The bottom of a frustrated band on an infinite decorated chain of four sites per cell

The operator cᵢ† puts a particle on site i. H is the sum of h over all shifts of the site numbers by multiples of 4. Enclose the lowest one-particle energy E₀ for
  (a) h = (−c₁†c₂ − c₁†c₃ + c₁†c₄ + c₁†c₆ + 2c₂†c₆ − c₃†c₆ − c₄†c₅ + c₄†c₈ + h.c.) + 2c₁†c₁ + 2c₂†c₂
  (b) h = (c₁†c₂ + c₁†c₃ − 2c₁†c₄ + c₁†c₆ + c₂†c₆ − 2c₃†c₆ − 2c₄†c₅ + c₄†c₈ + h.c.) + 2c₁†c₁ + 2c₂†c₂ + c₃†c₃
  (c) h = (c₁†c₂ − 2c₁†c₃ − 2c₁†c₄ − c₁†c₆ + c₂†c₆ + c₃†c₆ − 2c₄†c₅ + c₄†c₈ + h.c.)
  (d) h = (c₁†c₂ + c₁†c₃ + 2c₁†c₄ + 2c₁†c₆ − c₂†c₆ + c₃†c₆ + 2c₄†c₅ + 2c₄†c₈ + h.c.) + c₃†c₃ + c₄†c₄

Bounds are rounded outwards (lower ones down, upper ones up). Percentages come from the rounded numbers as printed.

(a) For amplitudes that gain a phase z = exp(ik) per cell, H becomes
  [2, −1 + z, −1, 1 − z⁻¹]
  [−1 + z⁻¹, 2 + 2z + 2z⁻¹, −z⁻¹, 0]
  [−1, −z, 0, 0]
  [1 − z, 0, 0, z + z⁻¹]
Making every hopping negative can only lower E₀, as replacing ψ by |ψ| shows. The least ratio Hψ/ψ of any positive ψ is then a lower bound (Barta). With all hoppings negative and z = 1, (2, 3, 2, 2) goes to (−8, −12, −5, −8), so E₀ ≥ −4.

With the true signs, and x = cos k in [−1, 1], the leading minors of H + 3.5 are
  5.5
  24x + 28.25 ≥ 4.25, least at x = −1
  78x + 89.875 ≥ 11.875, least at x = −1
  184x² + 461.25x + 278.0625 ≥ 0.8125, least at x = −1
The last is never negative and the others are positive, so by Sylvester's criterion E₀ ≥ −3.5. But det(H + 3.4) = 175.68x² + 427.024x + 249.3296 is −2.0144 at x = −1, so a level lies below −3.4.

Hence −3.5 ≤ E₀ ≤ −3.4, a gap of 2.3% of the upper bound's depth below the spectrum's mean (at 1). Numerically (uncertified) E₀ ≈ −3.4738, so the upper bound has 74% of the slack.

(b) Now H(z) is
  [2, 1 + z, 1, −2 − 2z⁻¹]
  [1 + z⁻¹, 2 + z + z⁻¹, −2z⁻¹, 0]
  [1, −2z, 1, 0]
  [−2 − 2z, 0, 0, z + z⁻¹]
With all hoppings negative and z = 1, (7, 4, 3, 9) goes to (−33, −20, −12, −46), so E₀ ≥ −46/9 ≥ −5.12.

With the true signs, the leading minors of H + 2.8 are
  4.8
  7.6x + 21.04 ≥ 13.44, least at x = −1
  22.88x + 51.952 ≥ 29.072, least at x = −1
  −15.04x² − 6.752x + 31.5456 ≥ 9.7536, least at x = 1
So E₀ ≥ −2.8. But det(H + 2.7) = −16.44x² − 14.928x + 19.3291 is −12.0389 at x = 1, so a level lies below −2.7.

Hence −2.8 ≤ E₀ ≤ −2.7, a gap of 2.5% of the upper bound's depth below the spectrum's mean (at 5/4). Numerically E₀ ≈ −2.7566, so the upper bound has 57% of the slack.

(c) Now H(z) is
  [0, 1 − z, −2, −2 − 2z⁻¹]
  [1 − z⁻¹, z + z⁻¹, z⁻¹, 0]
  [−2, z, 0, 0]
  [−2 − 2z, 0, 0, z + z⁻¹]
With all hoppings negative and z = 1, (9, 6, 4, 9) goes to (−56, −34, −24, −54), so E₀ ≥ −56/9 ≥ −6.23.

With the true signs, the leading minors of H + 3.9 are
  3.9
  9.8x + 13.21 ≥ 3.41, least at x = −1
  26.22x + 36.019 ≥ 9.799, least at x = −1
  −9.96x² − 1.784x + 26.7941 ≥ 15.0501, least at x = 1
So E₀ ≥ −3.9. But det(H + 3.8) = −11.84x² − 10.752x + 15.1136 is −7.4784 at x = 1, so a level lies below −3.8.

Hence −3.9 ≤ E₀ ≤ −3.8, a gap of 2.6% of the upper bound's depth below the spectrum's mean (at 0). Numerically E₀ ≈ −3.8344, so the lower bound has 66% of the slack.

(d) Now H(z) is
  [0, 1 + 2z, 1, 2 + 2z⁻¹]
  [1 + 2z⁻¹, −z − z⁻¹, z⁻¹, 0]
  [1, z, 1, 0]
  [2 + 2z, 0, 0, 1 + 2z + 2z⁻¹]
With all hoppings negative and z = 1, (3, 2, 1, 3) goes to (−19, −14, −4, −21), so E₀ ≥ −7.

With the true signs, the leading minors of H + 4.9 are
  4.9
  −13.8x + 19.01 ≥ 5.21, least at x = 1
  −77.42x + 106.359 ≥ 28.939, least at x = 1
  −215.28x² − 160.222x + 404.2381 ≥ 28.7361, least at x = 1
So E₀ ≥ −4.9. But det(H + 4.8) = −206.72x² − 160.096x + 359.6656 is −7.1504 at x = 1, so a level lies below −4.8.

Hence −4.9 ≤ E₀ ≤ −4.8, a gap of 1.9% of the upper bound's depth below the spectrum's mean (at 1/2). Numerically E₀ ≈ −4.8207, so the lower bound has 79% of the slack.